Shooting with a truncated series for a quadratic-plus-quartic potential in three dimensions

(a) A particle in three dimensions has H = −∇² + V with V = 4r⁴ − r²/4 (ħ²/2m = 1). E₀ is its lowest energy. Enclose E₀ with a few terms of a Taylor series.
(b) As in (a), with V = 9r⁴ − r²/4.

(a) The ground state has no node, so work among radial states. Here ∇²ψ = ψ″ + 2ψ′/r, with weight r².

Solve (H − E)Pφ = 0 by a series P = Σcₙrⁿ with c₀ = 1, and cut it off, leaving (H − E)Pφ = Rφ. If P > 0 and R ≥ 0, Barta's inequality gives E₀ ≥ E. If R ≤ 0 up to a first zero of P, then Pφ cut off there is a trial state, and E₀ ≤ E.

With E = 11/2 and φ = e^(−3r²/4), n(n + 1)cₙ = (3n − 7)cₙ₋₂ − (5/2)cₙ₋₄ + 4cₙ₋₆. So c₂ = (−1)/6 = −1/6, c₄ = (−5/6 − 5/2)/20 = −1/6 and c₆ = (−11/6 + 5/12 + 4)/42 = 31/504. Stopping there,
  P = 31r⁶/504 − r⁴/6 − r²/6 + 1 = (r² − 5/2)²(31r²/504 + 71/504) + 103r²/672 + 241/2016 > 0
  R = 31r¹⁰/126 − 827r⁸/1008 + 401r⁶/504 = (31/126)r⁶(r² − 827/496)² + 111655r⁶/999936 ≥ 0
so E₀ ≥ 11/2 = 5.5.

With E = 25/4 and φ = e^(−5r²/4), n(n + 1)cₙ = (5n − 35/4)cₙ₋₂ − (13/2)cₙ₋₄ + 4cₙ₋₆. So c₂ = (5/4)/6 = 5/24 and c₄ = (75/32 − 13/2)/20 = −133/640. Stopping there,
  P(2) = 1 + 5/6 − 133/40 < 0
  −R = 133r⁸/160 − 8387r⁶/3840 + 2719r⁴/1536 = (133/160)r⁴(r² − 4/3)² + 25r⁶/768 + 6737r⁴/23040 ≥ 0 up to r = 2
so E₀ ≤ 25/4 = 6.25.

So 5.50 ≤ E₀ ≤ 6.25, a gap of 13% of the zero-point energy (5.89). Numerically (uncertified) E₀ ≈ 5.889. On the same scale the lower bound misses it by 6.6%, and the upper by 6.1%.

(b) With E = 7 and φ = e^(−r²), n(n + 1)cₙ = (4n − 9)cₙ₋₂ − (17/4)cₙ₋₄ + 9cₙ₋₆. So c₂ = (−1)/6 = −1/6, c₄ = (−7/6 − 17/4)/20 = −13/48 and c₆ = (−65/16 + 17/24 + 9)/42 = 271/2016. Stopping there,
  P = 271r⁶/2016 − 13r⁴/48 − r²/6 + 1 = (r² − 2)²(271r²/2016 + 1/4) + 17r⁴/1008 + 149r²/504 > 0
  R = 271r¹⁰/224 − 24263r⁸/8064 + 11059r⁶/4032 = (271/224)r⁶(r² − 3/2)² + 715r⁸/1152 + 167r⁶/8064 ≥ 0
so E₀ ≥ 7.

With E = 15/2 and φ = e^(−7r²/4), n(n + 1)cₙ = (7n − 11)cₙ₋₂ − (25/2)cₙ₋₄ + 9cₙ₋₆. So c₂ = 3/6 = 1/2, c₄ = (17/2 − 25/2)/20 = −1/5, c₆ = (−31/5 − 25/4 + 9)/42 = −23/280 and c₈ = (−207/56 + 5/2 + 9/2)/72 = 185/4032. Stopping there,
  P = 185r⁸/4032 − 23r⁶/280 − r⁴/5 + r²/2 + 1 = (r² − 3)²(185r⁴/4032 + 7r²/54 + 1/9) + 1921r⁶/30240 + 361r⁴/6720 > 0
  R = 185r¹²/448 − 52933r¹⁰/40320 + 38987r⁸/20160 = (185/448)r⁸(r² − 2)² + 13667r¹⁰/40320 + 5687r⁸/20160 ≥ 0
so E₀ ≥ 15/2 = 7.5.

With E = 8 and φ = e^(−2r²), n(n + 1)cₙ = (8n − 12)cₙ₋₂ − (65/4)cₙ₋₄ + 9cₙ₋₆. So c₂ = 4/6 = 2/3, c₄ = (40/3 − 65/4)/20 = −7/48 and c₆ = (−21/4 − 65/6 + 9)/42 = −85/504. Stopping there,
  P(2) = 1 + 8/3 − 7/3 − 680/63 < 0
  −R = 85r¹⁰/56 − 2879r⁸/2016 + 1613r⁶/4032 = (85/56)r⁶(r² − 1/2)² + 181r⁸/2016 + 83r⁶/4032 ≥ 0 up to r = 2
so E₀ ≤ 8.

So 7.50 ≤ E₀ ≤ 8.00, a gap of 6.4% of the zero-point energy (7.80). Numerically (uncertified) E₀ ≈ 7.795. On the same scale the lower bounds 7.00 and 7.50 miss it by 10% and 3.8%, and the upper by 2.6%.